Ground state of 4 logarithmic charges on the interval (−1, 3) beside 3 fixed charges

4 classical unit charges move on the interval (−1, 3), with the pair energy −ln|x − x′|. Each also has the energy U(x) = −2 ln|x + 1| − ln|x| − (1/2) ln|x − 3|, from a charge 2 fixed at −1, a charge 1 fixed at 0 and a charge 1/2 fixed at 3. Find the lowest energy E₀, and how many charges lie on each side of 0.

Bounds, including the cost of any other n, are rounded outwards (lower ones down, upper ones up). Gaps come from the printed bounds.

With the order fixed, and the number n of charges left of 0, every term is convex, so the energy lies above its tangent plane and a stationary point is that sector's minimum. Following Stieltjes, let y = Π(x − x_i). The force on x_i from the other mobile charges is y″/(2y′), and must equal U′ = −2/(x + 1) − 1/x − (1/2)/(x − 3). So (x³ − 2x² − 3x)y″ + (7x² − 15x − 6)y′ vanishes at all 4 zeros of y, and is a multiple of y. The leading power fixes the factor as 40x + λ, with λ still free.

Moving 40xy to the left leaves a tridiagonal eigenvalue problem for λ:
1 ↦ −40x
x ↦ −33x² − 15x − 6
x² ↦ −24x³ − 34x² − 18x
x³ ↦ −13x⁴ − 57x³ − 36x²
x⁴ ↦ −84x⁴ − 60x³
The leading minors of λ minus this matrix, by the three-term recursion, are
λ
λ² + 15λ − 240
λ³ + 49λ² − 324λ − 8160
λ⁴ + 106λ³ + 1605λ² − 39588λ − 257760
λ⁵ + 190λ⁴ + 9729λ³ + 57012λ² − 3330432λ − 15287040

The last has 5 real roots. Each gives a y with a different n, as isolating its zeros in interval arithmetic shows, so every sector is covered. Σx and E use the unrounded zeros.
λ | Σx | zeros | n | E, at least
−105.889 | −1.684 | −0.777, −0.531, −0.284, −0.091 | 4 | 13.8123
−64.771 | 1.479 | −0.709, −0.406, −0.137, 2.731 | 3 | 1.8504
−30.92 | 4.083 | −0.608, −0.23, 2.096, 2.826 | 2 | −5.5650
−4.487 | 6.116 | −0.445, 1.395, 2.303, 2.863 | 1 | −9.2763
16.066 | 7.697 | 0.765, 1.646, 2.404, 2.882 | 0 | −9.951503
Each sector attains its E, so −9.951503 ≤ E₀ ≤ −9.951502, with n = 0. Any other n costs at least 0.67 more. For n = 0, y ≈ x⁴ − 7.697x³ + 20.93x² − 23.36x + 8.725.

Cluster bounds, for comparison. Averaging over all subsets of m charges, E is 12/(m(m − 1)) times the mean energy of a subset in the weaker field tU, with t = (m − 1)/3. The same equation gives a subset's minimum. The last column is the gap per pair, relative to the unit coupling.
m | t | best positions | minimum | factor | lower bound | gap
2 | 1/3 | 1.035, 2.806 | −2.13091 | 6 | −12.786 | 47%
3 | 2/3 | 0.859, 2.054, 2.857 | −5.43140 | 2 | −10.863 | 15%